Rydberg blockade on a 28-site patch of the triangular lattice, at detuning Δ = 3

28 atoms sit on a triangular grid of spacing 1 (dots are empty):
 .   .   1   2   .   .
   3   4   5   6   .
 .   7   8   9  10  11
  12  13  14  15  16
17  18  19  20  21  22
  23  24  25  26  27
 .   .  28   .   .   .
A radius of 1.9 blockades 114 pairs. No such pair may be doubly excited. In units of half the Rabi frequency, H = −Σ σˣᵢ − Δk on the allowed configurations, where k counts excited atoms and Δ = 3. Bound the lowest energy E₀.

Bounds, including those on Hψ/ψ, ⟨k⟩ and the cliques' levels, are rounded outwards (lower ones down, upper ones up). Widths come from the printed bounds.

Keeping the blockade only inside the cliques {1,2,4,5}, {3,7,8,12}, {6,10,11,15}, {9,13,14,20}, {16,21,22,27}, {17,18,23,24}, {19,25,26,28} enlarges the space, which can only lower the energy. Each clique is then a superatom whose drive grows as √size, with lowest level −(3 + √(9 + 4×4))/2 = −4, so E₀ ≥ −7×4 = −28.

Off-diagonal elements are ≤ 0, so E₀ ≥ min Hψ/ψ for any ψ > 0 (Barta). The N(k) configurations with k excitations leave at most F(k) atoms free to be excited. Take ψ = 1ᵏ. Then Hψ/ψ (last column) is lowest for an excited set that leaves the most free:
k | N | such a set | its free atoms | F | −k − 3k − F ≥
0 | 1 | {} | {1…28} | 28 | −28
1 | 28 | {2} | {3,7,8,10…28} | 22 | −26
2 | 264 | {2,3} | {10,11,13…28} | 18 | −26
3 | 1048 | {1,7,17} | {9,10,11,15,16,19,20,21,22,25,26,27,28} | 13 | −25
4 | 1784 | {1,7,9,11} | {17,19,21,23…28} | 9 | −25
5 | 1233 | {1,7,9,11,17} | {19,21,25,26,27,28} | 6 | −26
6 | 302 | {1,7,9,11,17,27} | {19,25,28} | 3 | −27
7 | 20 | {1,7,9,11,17,19,21} | {} | 0 | −28
So this ψ gives E₀ ≥ −28.00. From above, ψ = 5.1ᵏ weights the rows by N×26.01ᵏ, mostly k = 5 (5.4%), k = 6 (34.6%) and k = 7 (59.6%). The unrounded weights give ⟨k⟩ ≥ 6.5357, so E₀ ≤ −(3 + 2/5.1)⟨k⟩ ≤ −22.17.

Now let ψ be any function of k. Barta gives E₀ ≥ −26.58 if every ratio r(k) = ψ(k+1)/ψ(k) has F(k)r(k) ≤ 26.58 − 3k − k/r(k−1). Rounding each down:
  r(0) = 26.58/28 → 0.949
  r(1) = (26.58 − 3 − 1/0.949)/22 → 1.023
  r(2) = (26.58 − 6 − 2/1.023)/18 → 1.034
  r(3) = (26.58 − 9 − 3/1.034)/13 → 1.129
  r(4) = (26.58 − 12 − 4/1.129)/9 → 1.226
  r(5) = (26.58 − 15 − 5/1.226)/6 → 1.25
  r(6) = (26.58 − 18 − 6/1.25)/3 → 1.26
and finally 26.58 − 21 − 7/1.26 ≈ 0.024 ≥ 0. This is a tridiagonal eigenproblem with squared off-diagonals (k+1)F(k) = 28, 44, 54, 52, 45, 36, 21. Rayleigh's upper bound replaces F(k) by its mean (k+1)N(k+1)/N(k), giving 28, 2²×264/28 ≈ 37.7, 3²×1048/264 ≈ 35.7, 4²×1784/1048 ≈ 27.2, 5²×1233/1784 ≈ 17.3, 6²×302/1233 ≈ 8.82, 7²×20/302 ≈ 3.25.

Barta's and Rayleigh's bounds, each optimized separately, with parameters counted after symmetry and widths relative to the 2.8141 that driving provably gains below −21:
  ψ(k), from the two tridiagonal eigenvalues (7 parameters): [−26.5730, −22.2803], 153%
  a factor per excited atom (10 parameters): [−28.0000, −23.1667], 172%
  × a function of k (16 parameters): [−25.9580, −23.1688], 99.1%
  × a factor per free atom (26 parameters, 0.3 s): [−24.4367, −23.5968], 30%
  × pair factors at distance 2 in the blockade graph (78 parameters, 3 s): [−23.9637, −23.7744], 6.7%
  eigenvector (all 4680 configurations): [−23.8142, −23.8141]

Eigenvectors also give E₀ ≥ −22.2705 at Δ = 2.75 and −25.3839 at 3.25. By concavity in Δ, the ground state's ⟨k⟩ lies between 4(23.8141 − 22.2705) = 6.1744 and 4(25.3839 − 23.8141) = 6.2792. So a measurement finds one of the 20 maximum independent sets with probability ≥ ⟨k⟩ − 6 ≥ 0.1744 (numerically 0.45).